Weighted clusters for the spin-1/2 XXZ model on a three-coordinated hexagonal net, J = (1, 0.8), Δ = 3

Spins 1/2 sit on an infinite three-coordinated hexagonal net. Its 3D cell has twelve sites (A1 to A12), and A5(1,0,1) is A5 shifted by (1,0,1) cells. Each cell's 18 bonds form two symmetry classes:
class 1, J₁ = 1: A1–A2, A3–A6, A4–A5, A7–A12, A8–A10, A9–A11 (making dimers)
class 2, J₂ = 0.8: A1–A5(1,0,1), A1–A6(−1,−1,−1), A2–A3, A2–A4, A3–A7, A4–A10(0,1,−1), A5–A8, A6–A12(0,−1,−1), A7–A9, A8–A11(−1,−2,−1), A9–A10(0,1,2), A11–A12(−1,0,1) (making chains)
H = Σ J (SˣᵢSˣⱼ + SʸᵢSʸⱼ + Δ SᶻᵢSᶻⱼ) counts each bond once, with Δ = 3 and ħ = 1. Bound the ground-state energy per site, e.

Bounds are rounded outwards (lower ones down, upper ones up). Unless stated otherwise, gaps and percentages come from the printed numbers.

Let t₁, t₂ be the means of ⟨SˣSˣ + SʸSʸ⟩ over each class and z₁, z₂ those of ⟨SᶻSᶻ⟩ over each class. Then e = 0.5 t₁ + 0.8 t₂ + 1.5 z₁ + 2.4 z₂. One bond splits by its total Sᶻ, with levels −1.25, −0.25, 0.75 in class 1; −1, −0.2, 0.6 in class 2. Term by term, e ≥ −(1/2) × 1.25 − 1 = −1.6250.

Any state bounds e from above. These repeat a unit along the given cell vectors, perhaps with commuting or disjoint gates on top, so that interval arithmetic can evaluate them on the infinite lattice.
optimized unit | repeated by | e ≤
twelve unentangled spins | (1,0,0) (0,1,0) (0,0,1) | −0.975 + 10⁻⁶
twelve spins with 18 commuting gates exp(−iθSᶻSᶻ), one a bond, in local axes | (1,0,0) (0,1,0) (0,0,1) | −1.0285
one 12-site cluster | (1,0,0) (0,1,0) (0,0,1) | −1.0154
one 12-site cluster joined by three 4-site gates | (1,0,0) (0,1,0) (0,0,1) | −1.0296

For Anderson's cluster bound, spread one cell's total couplings, 6 for t₁, 9.6 for t₂, 18 for z₁ and 28.8 for z₂, over the matching terms in a cluster, to make an operator W. Averaged over its symmetry copies, ⟨W⟩ = 12e in the ground state, so e ≥ λ/12 for its lowest eigenvalue λ. The weights can be tuned, and other terms added with weights that cancel over equivalent places, since neither changes that average. These are six of 48 clusters tried with tuned weights, each the best trade-off of bound and simplicity in its size range, except V, picked as a weaker contrast:
I, a class-2 bond with its four neighbours: A1, A5(1,0,1), A2, A4(1,0,1), A8(1,0,1), A6(−1,−1,−1)
II, A1 with its three neighbours and four further sites: A1, A2, A5(1,0,1), A6(−1,−1,−1), A3, A4, A4(1,0,1), A3(−1,−1,−1)
III, A1 with its three neighbours and six further sites: A1, A2, A5(1,0,1), A6(−1,−1,−1), A3, A4, A4(1,0,1), A3(−1,−1,−1), A8(1,0,1), A12(−1,−2,−2)
IV, A1 with its three neighbours and eight further sites: A1, A2, A5(1,0,1), A6(−1,−1,−1), A3, A4, A4(1,0,1), A3(−1,−1,−1), A8(1,0,1), A12(−1,−2,−2), A5, A6
V, a dodecagon: A1, A2, A3, A6, A12(0,−1,−1), A7(0,−1,−1), A9(0,−1,−1), A11(0,−1,−1), A8(1,1,0), A10(1,1,0), A4(1,0,1), A5(1,0,1)
VI, a class-1 bond with its four neighbours and eight further sites: A1, A2, A3, A4, A5(1,0,1), A6(−1,−1,−1), A5, A6, A4(1,0,1), A3(−1,−1,−1), A7, A8(1,0,1), A10(0,1,−1), A12(−1,−2,−2)

The table has certified lower bounds on e, with the number of free weights in brackets. The gap is from a row's best bound to the best trial state's energy, relative to that energy's magnitude, 1.0296.
cluster | sites | bonds by class | equal weights | tuned weights | added pair terms | added four-site terms | gap | seconds
I | 6 | 2+3 | −1.0703 | −1.0519 (2) | −1.0513 (4) | −1.0509 (7) | 2.1% | 0.3
II | 8 | 3+4 | −1.0838 | −1.0423 (4) | −1.0360 (10) | −1.0359 (44) | 0.61% | 0.8
III | 10 | 3+6 | −1.0635 | −1.0340 (6) | −1.0311 (18) | not run | 0.15% | 1
IV | 12 | 5+6 | −1.0679 | −1.0329 (8) | −1.0306 (32) | not run | 0.097% | 11
V | 12 | 6+6 | −1.1183 | none free | none free | none free | 8.6% | 0.6
VI | 14 | 5+8 | −1.0588 | −1.0312 (4) | −1.0305 (12) | not run | 0.087% | 9
On VI, tuned weights close 95% of the gap from −1.0588 and added pair terms 2.4%. The 10 sites of III beat the 12 of V by 0.0872.

Number the sites of III from 1 to 10. Each row's terms share its weight evenly.
for | terms | equal weight | mean in a ground state of that W | tuned weight
t₁ | 1–2 | 2 | −0.101 | 3.1
t₁ | 3–7, 4–8 | 4 | −0.186 | 2.9
t₂ | 1–3, 1–4 | 3.2 | −0.070 | 4.9
t₂ | 2–5, 2–6 | 3.2 | −0.135 | 2.7
t₂ | 3–9, 4–10 | 3.2 | −0.133 | 2
z₁ | 1–2 | 6 | −0.226 | 17.3
z₁ | 3–7, 4–8 | 12 | −0.238 | 0.7
z₂ | 1–3, 1–4 | 9.6 | −0.216 | 27.4
z₂ | 2–5, 2–6 | 9.6 | −0.235 | 1
z₂ | 3–9, 4–10 | 9.6 | −0.229 | 0.4
Equal weights let t₂ be −0.135 on 2–5 but −0.070 on the equivalent 1–3. Tuning gives these two terms the weights 1.4 and 2.5, and both means become −0.081 in a mixture of the tuned W's lowest states. For total Sᶻ = 0, 1, 2, 3, 4, W's lowest levels are −12.2591, −12.3223, −12.4076, −11.3811, −11.0204, and no other sector goes below the least of them. With these rounded weights, interval Cholesky factorization proves W ≥ −12.4077, so e ≥ −1.0340.

That optimum still tells apart operators that the lattice makes equivalent. Added terms equalize the sets (a), (b) and (c) in turn, each the best of up to four tried, using eight of the twelve further free weights.
set | added terms | mean just before its turn | weight
(a) | Sᶻ₁Sᶻ₅, Sᶻ₁Sᶻ₆ | 0.225 | −3.55
(a) | Sᶻ₁Sᶻ₇, Sᶻ₁Sᶻ₈ | 0.225 | 0.46
(a) | Sᶻ₂Sᶻ₃, Sᶻ₂Sᶻ₄ | 0.225 | −5.57
(a) | Sᶻ₇Sᶻ₉, Sᶻ₈Sᶻ₁₀ | 0.232 | 8.66
(b) | Sᶻ₁Sᶻ₉, Sᶻ₁Sᶻ₁₀ | 0.226 | 0.45
(b) | Sᶻ₃Sᶻ₄ | 0.226 | −4.52
(b) | Sᶻ₅Sᶻ₆ | 0.240 | 4.07
(c) | SˣSˣ + SʸSʸ on 1–5, 1–6 | 0.010 | −0.38
(c) | SˣSˣ + SʸSʸ on 1–7, 1–8 | 0.010 | 0.31
(c) | SˣSˣ + SʸSʸ on 2–3, 2–4 | 0.010 | −0.33
(c) | SˣSˣ + SʸSʸ on 7–9, 8–10 | 0.022 | 0.4
The ten earlier weights are now 2.92, 3.08, 5.29, 2.1, 2.21, 8.69, 9.31, 14.26, 5.28, 9.26. With this rounding, W ≥ −12.3746, so e ≥ −1.0313, a gain of 0.0027. With unrounded weights, the three steps bring 53.2%, 34.4% and 12.4% of the gain. The table's −1.0311 comes from a separate certificate, with all 18 free weights tuned to seven decimals.

The best lower bound is the table's entry for VI with added pair terms, whose certificate isn't printed. So −1.0305 ≤ e ≤ −1.0296. Quantum Monte Carlo on 1152 sites at temperature 1/40 gives an uncertified −1.0295 ± 0.0001, which is 0.0001 above the upper bound, but within its error of it.

Retuning cluster IV, without added terms, at other values of Δ gives these bounds, beside its uncertified means:
Δ | e ≥ | t₁ | t₂ | z₁ | z₂
0 | −0.3870 | −0.31 | −0.29 | −0.08 | −0.06
1 | −0.5058 | −0.30 | −0.24 | −0.15 | −0.12
2 | −0.7395 | −0.17 | −0.13 | −0.22 | −0.21
4 | −1.3428 | −0.08 | −0.06 | −0.24 | −0.24
5 | −1.6590 | −0.06 | −0.05 | −0.25 | −0.24
7 | −2.2991 | −0.05 | −0.03 | −0.25 | −0.25
Used as a trial state at another Δ, the original ground state has energy e + (0.5 z₁ + 0.8 z₂)(Δ − 3), which can't be below that row's bound. Since e ≤ −1.0296, Δ = 4 gives 0.5 z₁ + 0.8 z₂ ≥ (−1.3428 + 1.0296)/1 ≥ −0.314 and Δ = 2 gives 0.5 z₁ + 0.8 z₂ ≤ (−0.7395 + 1.0296)/(−1) ≤ −0.290.